Sum-rule bounds on the frontier π polarizability of pteridine

Pteridine, C₆H₄N₄, has the SMILES c1cnc2ncncc2n1, whose order numbers its heavy atoms. It is held planar, with these (y, z) in Å: C1 (0.58, −2.16), C2 (−0.84, −2.12), N3 (−1.53, −1.00), C4 (−0.80, 0.14), N5 (−1.46, 1.33), C6 (−0.71, 2.41), N7 (0.65, 2.49), C8 (1.30, 1.34), C9 (0.63, 0.10), N10 (1.32, −1.07). Hydrogens lie on the outer bisectors, with C–H = 1.09 Å. Ĥ is the Coulomb Hamiltonian of 8 of its 10 valence π electrons (60 electrons in all are frozen) in 8 orbitals: π₂² π₃² π₄² π₅² of Hartree–Fock (RHF) in 6-31G, and the lowest 4 of the 5 virtual π combinations closest to the STO-3G space. Its rounded integrals define a finite-basis problem, not the continuum one. Energies are in Eh, with totals counted from E(RHF) = −447.092 Eh. The Fock levels are π₂ −0.548, π₃ −0.499, π₄ −0.405 (24% on N7), π₅ −0.378 (22% on C1), π₆ 0.083, π₇ 0.141 (25% on C4), π₈ 0.208 (21% on C8) and π₉ 0.300 (20% on C2). Percentages are uncertified weights of orbitals on atoms and, below, of vectors in excitations i → a of the RHF determinant (only the largest are listed).

ψ is the lowest of 1764 ¹A′ states (in Cs). An excited state n, at ω above it, has strength s = |⟨n|Z|ψ⟩|², where Z sums the electrons' coordinates. Bound α_zz = 2Σs/ω, and likewise α_yy, in atomic units, from the sums m_k = Σsωᵏ, which are expectation values in ψ, and a sharp floor under ω. Bounds are rounded outwards. Widths are taken from the printed bounds; other table entries, intermediate steps and diagnostics use unrounded values.

Z takes ψ into 1763 excited ¹A′ states, as 24% π₅ → π₆, 22% π₄ → π₆ and 19% π₅ → π₇. The lowest (44% π₅ → π₆) has ω ≥ Δ = 0.246. Both ψ and Δ come from an untimed diagonalization, and are then verified. The sums are m₀ = 9.35231, m₁ = 3.70596, m₂ = 1.54482 and m₃ = 0.707630. Putting every ω at Δ gives Unsöld's α_zz ≤ 2m₀/Δ = 18.705/0.246 ≈ 76.1. The mean is a₁ = m₁/m₀ = 0.39626, so by convexity α_zz ≥ 18.705/0.39626 ≈ 47.2. With the variance b₁² = m₂/m₀ − a₁² ≈ 0.00816, the worst case is a 2×2 matrix with elements a₁, b₁ and a* that has one level at Δ. That needs a* = 0.246 + 0.00816/(0.39626 − 0.246) ≈ 0.3003, so α_zz ≤ 18.705/(0.39626 − 0.00816/0.3003) ≈ 50.7. From m₃ the true element is a₂ ≈ 0.8552, and 18.705/(0.39626 − 0.00816/0.8552) ≈ 48.36 is a lower bound again. In general the sums through m_2k fix k Lanczos steps, and α_zz = 2m₀/(a₁ − b₁²/(a₂ − b₂²/…)). As the derivatives of 1/ω alternate in sign, this is too low when cut off after a_k (Gauss), and too high when closed by the a* that puts a pole at Δ (Radau):
k | a_k | b_k | a* | α_zz ≥ | ≤ | width/middle
1 | 0.3963 | 0.09032 | 0.3003 | 47.2 | 50.7 | 7.2%
2 | 0.8552 | 0.3614 | 0.4814 | 48.36 | 48.93 | 1.2%
3 | 1.017 | 0.5235 | 0.7580 | 48.57 | 48.74 | 0.35%
4 | 1.196 | 0.5751 | 1.000 | 48.655 | 48.703 | 0.099%
5 | 1.512 | 0.6812 | 1.153 | 48.681 | 48.696 | 0.031%

The 5 steps take 14 ms. At k = 2, Gauss puts the rounded strengths 9.027 at 0.379 and 0.325 at 0.872, and Radau 0.909 at 0.246, 8.327 at 0.403 and 0.117 at 1.084. The uncertified spectrum's main lines are 0.361 at 0.247 (44% π₅ → π₆), 0.563 at 0.331 (21% π₅ → π₈) and 7.20 at 0.387 (32% π₄ → π₇). Radau's pole at Δ gives 15% of its bound, and the real level 6.0% of α_zz. The upper side has 42% of the unrounded slack. The oscillator strengths sum to 2m₁ = 7.41, against 8 active electrons.

Y takes ψ into 1763 excited ¹A′ states, as 25% π₃ → π₈, 16% π₅ → π₆ and 15% π₅ → π₇. The lowest (44% π₅ → π₆) has ω ≥ Δ = 0.246. Here m₀ = 6.549, so α_yy ≤ 13.10/0.246 ≈ 53.3, and then:
k | a_k | b_k | a* | α_yy ≥ | ≤ | width/middle
1 | 0.4595 | 0.1057 | 0.2984 | 28.5 | 31.1 | 8.7%
2 | 0.6959 | 0.3240 | 0.5100 | 29.53 | 30.00 | 1.6%
3 | 0.9559 | 0.3729 | 0.5579 | 29.739 | 29.832 | 0.31%
4 | 1.277 | 0.5206 | 0.6229 | 29.771 | 29.793 | 0.074%

By each table's last row, the difference α_zz − α_yy lies in [18.888, 18.925], and its sign is settled at k = 1. At a frequency ν < 0.246, 2/ω becomes 1/(ω − ν) + 1/(ω + ν). At k = 5, the ν² coefficient of α_zz lies in [352.6, 355.5], and α_zz(ν) in:
ν | k = 1 | k = 2 | k = 5
0.074 | [48.9, 53.6] | [50.25, 51.11] | [50.700, 50.735]
0.15 | [55.0, 66.5] | [57.2, 60.0] | [58.36, 58.63]
0.22 | [68.2, 140.9] | [72.5, 96.0] | [77.3, 83.5]